Young-diagram inequalities for an SU(4) strip with three sites, one triangle and one pendant site per cell

For each n ∈ ℤ, the sites aₙ, bₙ and cₙ have four states (colours), P swaps two sites, and

H = Σₙ [P(aₙ, bₙ) + P(aₙ, cₙ) + P(cₙ, aₙ₊₁) + P(aₙ, aₙ₊₁)].

Bound the ground-state energy per cell, e, in exact rationals.

Bounds and percentage ranges are rounded outwards (lower ends down, upper ends up), but values after ≈ are rounded to the nearest. The gap and percentages come from the printed bounds.

Averaged over n, let x = ⟨P(aₙ, bₙ)⟩, y = ⟨P(aₙ, cₙ) + P(cₙ, aₙ₊₁)⟩/2 and z = ⟨P(aₙ, aₙ₊₁)⟩, so that e = x + 2y + z. A block here is two groups of sites, with one coupling inside each and one between them. The sum P(A) of all swaps in a group equals Σ(column − row) over the boxes of its Young diagram, which has at most four rows and is written by row lengths. The swaps across are P(A; B) = P(A ∪ B) − P(A) − P(B), and α⊗β → γ gives the diagrams of A, B and A ∪ B. A block's lowest level, averaged over its images under the lattice's symmetries, is a linear inequality on the means, and a linear program combines these.

Single bonds give x ≥ −1, y ≥ −1 and z ≥ −1, so e ≥ −1 − 2 − 1 = −4. Such blocks of three or four gain nothing in x, y and z alone.

Blocks of five sites:
- P(c₁, b₂, c₂, a₃; a₂) is least for [211]⊗[1] → [2111], at −5 + 2 = −3, so x + 2y + z ≥ −3 (the last optimum had −4).
Then e = (x + 2y + z) ≥ −3. An optimal point is x = −3/4, y = −3/4, z = −3/4.

Blocks of up to six sites:
- P(a₁, c₁, b₂, c₂, a₃; a₂) is least for [221]⊗[1] → [2211], at −5 + 2 = −3, tied with [311]⊗[1] → [3111], so x + 2y + 2z ≥ −3 (was −15/4).
- 2P(a₁, a₂; c₁) − P(a₁, a₂) is least for [11]⊗[1] → [111], at 2(−3 + 1) − (−1) = −3, tied with [2]⊗[1] → [21], so 4y − z ≥ −3.
Then e = (2/5)x + (3/5)(x + 2y + 2z) + (1/5)(4y − z) ≥ −2/5 − 9/5 − 3/5 = −14/5 = −2.8. An optimal point is x = −1, y = −4/5, z = −1/5.

Bring in the uncoupled p = ⟨P(bₙ, cₙ) + P(cₙ, bₙ₊₁)⟩/2 and q = ⟨P(cₙ, cₙ₊₁)⟩, which must cancel in the end:
- 3P(c₁, b₂, c₂; a₂) − P(c₁, b₂, c₂) is least for [111]⊗[1] → [1111], at 3(−6 + 3) − (−3) = −6, tied with [21]⊗[1] → [211] and [3]⊗[1] → [31], so 3x + 6y − 2p − q ≥ −6.
- P(a₁, b₁, a₂, b₂, c₂; c₁) is least for [221]⊗[1] → [2211], at −5 + 2 = −3, tied with [311]⊗[1] → [3111], so 2y + 2p + q ≥ −3.
Then e = (1/8)x + (1/2)(x + 2y + 2z) + (1/8)(3x + 6y − 2p − q) + (1/8)(2y + 2p + q) ≥ −1/8 − 3/2 − 3/4 − 3/8 = −11/4 = −2.75. An optimal point is x = −1, y = −3/4, z = −1/4, p = −1/2, q = −1/2.

All two-group blocks of up to six among seven consecutive sites (ordered a₁, b₁, c₁, a₂, …), with 13 unknowns, stay at −11/4. The uncoupled p and q were picked with hindsight, by trying subsets of the means in this program's certificate.

From above, take products of antisymmetrized blocks. A swap is −1 inside one, and between blocks its mean is the chance of equal colours. Periods of 1, 2, 3 and 4 cells were searched.
- Single sites, repeated every two cells: give colour 1 to a₁, b₂, colour 2 to b₁, c₁, c₂ and colour 3 to a₂. Then x = 0, y = 0 and z = 0, so e ≤ 0.
- Pairs, repeated every two cells: antisymmetrize c₁a₂ in colours {1, 2} and c₂a₃ in colours {3, 4}; give colour 1 to b₁ and colour 3 to b₂. Then x = 0, y = (−2×1 + 2×0)/4 = −1/2 and z = 0, so e ≤ −1.
- Up to four sites, repeated every three cells: antisymmetrize a₁b₁c₁a₂ in a singlet and c₂a₃b₃c₃ in a singlet; give colour 1 to b₂. Then x = (−2×1 + 1/4)/3 = −7/12, y = (−4×1 + 2×1/4)/6 = −7/12 and z = (−1 + 2×1/4)/3 = −1/6, so e ≤ −23/12 ≈ −1.9167.

Numerically, weighted clusters of 8 sites certify e ≥ −2.631 (0.5 s for the best cluster tried), and a matrix-product state of bond dimension 32 certifies e ≤ −2.375 (9 s). The gap between the rational bounds −11/4 and −23/12 is 5/6, about 25% of the best upper bound's depth below the infinite-temperature energy of 1. By the numerical bounds, the rational lower bound's own error is 14 to 45% of that gap.

The matrix-product state has x = −0.761, y = −0.693, z = −0.229, p = −0.390 and q = −0.012 (uncertified).

With coupling J on the z bonds, e = x + 2y + Jz. Leaving out the uncoupled pairs, the inequalities above give:

J | optimal x, y, z | e ≥
0 to 2 | −1, −4/5, −1/5 | −13/5 − (1/5)J
2 to 4 | −1, 0, −1 | −1 − J